Counting the levels of an attractive power law

In the continuum in three dimensions, H = −∇² + V(r) (ħ = 1, mass ½), with V(r) = −1/r^(1/3). For E = −0.24, −0.27 and −0.32, limit the number N(ℓ) of levels below E with angular momentum ℓ, and the total Σ(2ℓ + 1)N(ℓ).

Limits and their constants are rounded outwards to the digits shown (lower ones down, upper ones up), before being turned into whole counts. The tables' limits and the percentages come from the printed numbers.

In t = ln r, N(ℓ) counts the levels of −d²/dt² − q below −λ², where λ = ℓ + ½ and q = r²(E − V). At E = −0.24, q = r^(5/3) − 0.24r², which peaks at r ≈ 42 and vanishes at 72.3. As q ≤ 84.12 ≤ 9.5², only ℓ ≤ 8 can count (Hardy). Each nodal interval needs its own share of ∫q₊^p dt, where q₊ = max(q, 0) (Bargmann for p = 1, otherwise Glaser–Martin–Grosse–Thirring):
∫q₊ dt ≈ 125.59, times 1/2, gives N ≤ 62.80/λ
∫q₊² dt ≈ 7169.1, times 3/16, gives N ≤ 1345/λ³
∫q₊⁴ dt ≈ 3.5115×10⁷, times 945/8192, gives N ≤ 4051000/λ⁷
∫√q₊ dt ≈ 20.875, times 2/π, gives N ≤ 13.29, as V is monotonic (Calogero–Cohn)
Solvable wells in t, with y ∝ r^b, give both limits. Morse's c + A(2y − y²) has ⌈(√A − √(λ² − c))/|b| − ½⌉ levels. Pöschl and Teller's c + Ay/(1 + y)² has ⌈(√(A + b²/4) − 2√(λ² − c))/b − ½⌉ levels. A negative count means none. Interval arithmetic proves:
(a) Aimed at ℓ = 6, y = (r/42)^(5/4) allows q ≥ −6.11 + 90(2y − y²), so N ≥ ⌈7.089 − 4√(λ² + 6.11)/5⌉.
(b) Aimed at ℓ = 0, y = (r/42)^(3/2) allows q ≥ −0.01 + 84(2y − y²), so N ≥ ⌈5.610 − 2√(λ² + 0.01)/3⌉.
(c) Aimed at ℓ = 6, y = (r/38)³ allows q ≤ 23.52 + 260y/(1 + y)², so N ≤ ⌈4.899 − 2√(λ² − 23.52)/3⌉ for λ² > 23.52.
(d) Aimed at ℓ = 0, y = r/39 allows q ≤ 86(2y − y²), so N ≤ ⌈8.774 − λ⌉.
The table has the three integral limits that depend on λ, which are to be rounded down, and the lettered ones, which are to be rounded up. Then come the range that all the limits prove, Calogero and Cohn's included, and the true N from a validated node count.
ℓ | p=1 | p=2 | p=4 | (a) | (b) | (c) | (d) | proved | N
0 | 125.6 | 10800 | 519000000 | 5.07 | 5.27 | none | 8.28 | 6–9 | 6
1 | 41.9 | 399 | 238000 | 4.77 | 4.60 | none | 7.28 | 5–8 | 6
2 | 25.2 | 86.1 | 6640 | 4.27 | 3.94 | none | 6.28 | 5–7 | 5
3 | 17.95 | 31.4 | 630 | 3.66 | 3.27 | none | 5.28 | 4–6 | 4
4 | 13.96 | 14.8 | 109 | 2.98 | 2.60 | none | 4.28 | 3–5 | 4
5 | 11.5 | 8.09 | 26.7 | 2.26 | 1.94 | 3.17 | 3.28 | 3–4 | 3
6 | 9.67 | 4.90 | 8.27 | 1.52 | 1.27 | 2.02 | 2.28 | 2–3 | 2
7 | 8.38 | 3.19 | 3.04 | 0.77 | 0.60 | 1.09 | 1.28 | 1–2 | 1
8 | 7.39 | 2.20 | 1.27 | 0.007 | −0.06 | 0.25 | 0.28 | 1 | 1
The total, 204, is bracketed by 6 + 15 + 25 + 28 + 27 + 33 + 26 + 15 + 17 = 192 and 9 + 24 + 35 + 42 + 45 + 44 + 39 + 30 + 17 = 285. For ℓ ≤ 8, Bargmann alone allows 1086, and all the integrals 527. Numerically, as λ rises from ½, N drops at λ ≈ 1.74, 3.16, 4.54, 5.89, 7.22 and 8.52. These have Σλ ≈ 31.07 and Σλ³ ≈ 1330, which are 49% and 99% of their Lieb–Thirring limits, 62.80 and 1345.

At E = −0.27, q = r^(5/3) − 0.27r², which peaks at r ≈ 29 and vanishes at 50.8. As q ≤ 46.68 ≤ 7.5², only ℓ ≤ 6 can count. The integrals are about 69.692, 2207.7, 3330000 and 15.550, so N ≤ 34.85/λ, 414.0/λ³, 384200/λ⁷ and 9.90.
(a) Aimed at ℓ = 0, y = (r/29)^(5/4) allows q ≥ −1.37 + 44(2y − y²), so N ≥ ⌈4.806 − 4√(λ² + 1.37)/5⌉.
(b) Aimed at ℓ = 4, y = (r/26)³ allows q ≤ 11.6 + 156y/(1 + y)², so N ≤ ⌈3.694 − 2√(λ² − 11.6)/3⌉ for λ² > 11.6.
(c) Aimed at ℓ = 0, y = r/27 allows q ≤ 48(2y − y²), so N ≤ ⌈6.429 − λ⌉.
ℓ | p=1 | p=2 | p=4 | (a) | (b) | (c) | proved | N
0 | 69.7 | 3320 | 49200000 | 3.78 | none | 5.93 | 4–6 | 5
1 | 23.3 | 123 | 22500 | 3.28 | none | 4.93 | 4–5 | 4
2 | 13.94 | 26.5 | 630 | 2.59 | none | 3.93 | 3–4 | 3
3 | 9.96 | 9.66 | 59.8 | 1.85 | 3.16 | 2.93 | 2–3 | 3
4 | 7.75 | 4.55 | 10.3 | 1.08 | 1.74 | 1.93 | 2 | 2
5 | 6.34 | 2.49 | 2.53 | 0.30 | 0.82 | 0.93 | 1 | 1
6 | 5.37 | 1.51 | 0.79 | −0.48 | 0.01 | −0.07 | 0 | 0
The total, 82, is bracketed by 4 + 12 + 15 + 14 + 18 + 11 = 74 and 6 + 15 + 20 + 21 + 18 + 11 = 91.

At E = −0.32, q = r^(5/3) − 0.32r², which peaks at r ≈ 18 and vanishes at 30.5. As q ≤ 19.97 ≤ 4.5², only ℓ ≤ 3 can count. The integrals are about 29.802, 403.72, 111360 and 10.169, so N ≤ 14.91/λ, 75.70/λ³, 12850/λ⁷ and 6.48.
(a) Aimed at ℓ = 0, y = (r/17)^(5/4) allows q ≥ −0.53 + 18(2y − y²), so N ≥ ⌈2.894 − 4√(λ² + 0.53)/5⌉.
(b) Aimed at ℓ = 2, y = (r/15)³ allows q ≤ 4.06 + 76y/(1 + y)², so N ≤ ⌈2.449 − 2√(λ² − 4.06)/3⌉ for λ² > 4.06.
(c) Aimed at ℓ = 0, y = r/18 allows q ≤ 20(2y − y²), so N ≤ ⌈3.973 − λ⌉.
ℓ | p=1 | p=2 | p=4 | (a) | (b) | (c) | proved | N
0 | 29.9 | 606 | 1650000 | 2.18 | none | 3.48 | 3–4 | 3
1 | 9.94 | 22.5 | 753 | 1.56 | none | 2.48 | 2–3 | 2
2 | 5.97 | 4.85 | 21.1 | 0.81 | 1.47 | 1.48 | 1–2 | 1
3 | 4.26 | 1.77 | 1.998 | 0.03 | 0.55 | 0.48 | 1 | 1
The total, 21, is bracketed by 3 + 6 + 5 + 7 = 21 and 4 + 9 + 10 + 7 = 30.